Certifying the spin gap of pentalene in the Pariser–Parr–Pople model

The molecule is C₈H₆, with the SMILES C1=CC2=CC=CC2=C1. Its eight carbons, numbered in that order, have one π orbital each, and the nine bonds are 1–2–…–8, 1–8 and 3–7. The Hamiltonian is H = −Σ tᵢⱼhᵢⱼ + U Σ nᵢ↑nᵢ↓ + Σ Vᵢⱼ(nᵢ − 1)(nⱼ − 1), where hᵢⱼ = Σσ (c†ᵢσ cⱼσ + h.c.) hops along a bond. The hopping tᵢⱼ is 2.2 eV on 3–7, and 2.4 eV on the other bonds, with U = 8 eV. The geometry is idealized as flat, with bonds of 1.4 Å and regular rings. The last sum has each pair of atoms once. At r Å apart, Vᵢⱼ is the screened form U/(2√(1 + 0.6117r²)) rounded to 0.01 eV, which at the shortest distances gives 2.70 eV at 1.40 Å, 1.97 eV at 2.265 Å and 1.73 eV at 2.66 Å.

For eight π electrons in this finite lattice model, E(S) is the lowest energy with total spin S. Which spin lies lowest, and by how much?

Bounds are rounded outwards (lower ones down, upper ones up). Gaps and percentages come from the rounded numbers.

The Hückel levels are −5.53524, −3.39411, −2.46791, −1.04524, 0, 3.39411, 4.38048 and 4.66791 eV, so eight free electrons close a shell below a gap of 1.04524 eV. Atom by atom, the frontier orbitals are (0.51, 0.11, −0.46, 0.11, 0.51, 0.11, −0.46, 0.11) at −1.04524 eV and (0, 0.50, 0, −0.50, 0, 0.50, 0, −0.50) at 0 eV. The odd ring on atoms 1, 2, 3, 7 and 8 puts the graph outside Lieb's theorem. The table has the first four of the five possible spins.

S | multiplets | free electrons | E(S) ≤ (numerical eigenvector)
0 | 1,764 | −24.89 | −15.465
1 | 2,352 | −23.84 | −15.035
2 | 720 | −17.98 | −10.779
3 | 63 | −10.20 | −6.312

The trial states suggest Δ = E(1) − E(0) ≈ 0.430 eV, but a positive lower bound on Δ needs a lower bound on E(1) above −15.465 eV. We minimize ⟨H⟩ over moments for which ⟨A†B⟩ is a positive semidefinite matrix, and verify the dual solution in interval arithmetic. The sector enters as ⟨A†Z⟩ = 0 for Z = Σnᵢ − 8 and the total Sᶻ − S and S⁺, which annihilate a multiplet's top state. Moments are averaged over the four permutations of the atoms that preserve H. Rung 0 draws A and B from 1, cᵢσ, nᵢ, nᵢ↑nᵢ↓, cᵢ↑cᵢ↓ and the spins Sᵢ, and each later rung adds a family, all together with adjoints, spin-rotated images and i ↔ j.

rung | added | moments | seconds | E(0) ≥ | E(1) ≥ | Δ ≥ | Δ ≤
0 | – | 71 and 124 | 0.2 | −24.251 | −23.780 | −8.315 | 9.216
1 | nᵢ↓cᵢ↑ on the 8 atoms | 96 and 174 | 0.2 | −18.057 | −16.875 | −1.410 | 3.022
2 | c†c and cc on all 28 pairs (the D, Q and G conditions) | 399 and 954 | 9.8 | −16.065 | −15.329 | 0.136 | 1.030
3 | Sᶻᵢcⱼ↑ + S⁻ᵢcⱼ↓ on the 9 bonds | 464 and 1084 | 9.3 | −15.990 | −15.321 | 0.144 | 0.955
4 | nᵢcⱼ↑ on the 9 bonds | 583 and 1328 | 12 | −15.950 | −15.307 | 0.158 | 0.915
5 | c†ⱼ↓cᵢ↑cᵢ↓ on the 9 bonds | 750 and 1662 | 14 | −15.917 | −15.292 | 0.173 | 0.882
6 | Sᶻᵢcₖ↑ + S⁻ᵢcₖ↓ on the 12 pairs i, k two bonds apart | 1014 and 2251 | 31 | −15.772 | −15.250 | 0.215 | 0.737

Rung 2 is the first to prove Δ > 0, and the last bracket is 121% as wide as the expected gap. For the other spins, rung 1 without the condition on S⁺ gives E(S) ≥ −12.913 eV for all S ≥ 2. So the ground state is a singlet, and these bounds put every other spin at least 0.215 eV higher. Here the sectors are small enough for verified Cholesky factorizations of H − E. With the numerical eigenvectors they give −15.4660 ≤ E(0) ≤ −15.4659 eV and −15.0352 ≤ E(1) ≤ −15.0351 eV, so 0.4307 ≤ Δ ≤ 0.4309 eV. The differences of each rung's two lower bounds, 1.182, 0.736, 0.669, 0.643, 0.625 and 0.522 eV from rung 1 on, are only estimates. At rung 5, a rotation-invariant mixture with only ⟨S²⟩ ≥ 2 has 750 moments and gives E(1) ≥ −15.615 eV, a loss of 0.323 eV. Keeping Sᶻ = 1 but dropping the condition on S⁺ gives −15.294 eV, a loss of 0.002 eV.

Some uncertified moments at rung 6, beside the symmetry-averaged trial states', are:

moment | S = 0, optimum | S = 0, trial | S = 1, optimum | S = 1, trial
⟨Sᶻ₁⟩ | 0.000 | 0.000 | 0.134 | 0.136
⟨Sᶻ₂⟩ | 0.000 | 0.000 | 0.133 | 0.131
⟨Sᶻ₃⟩ | 0.000 | 0.000 | 0.100 | 0.102
⟨h₁₂⟩ | 1.102 | 1.085 | 1.075 | 1.087
⟨h₂₃⟩ | 1.052 | 1.103 | 1.081 | 1.099
⟨h₃₇⟩ | 0.624 | 0.417 | 0.527 | 0.500
electrons per orbital at −3.39411 | 1.901 | 1.899 | 1.890 | 1.899
electrons per orbital at −2.46791 | 1.860 | 1.902 | 1.875 | 1.904
electrons per orbital at −1.04524 | 1.234 | 1.009 | 1.030 | 1.015
electrons per orbital at 0.00000 | 0.805 | 1.002 | 1.002 | 1.006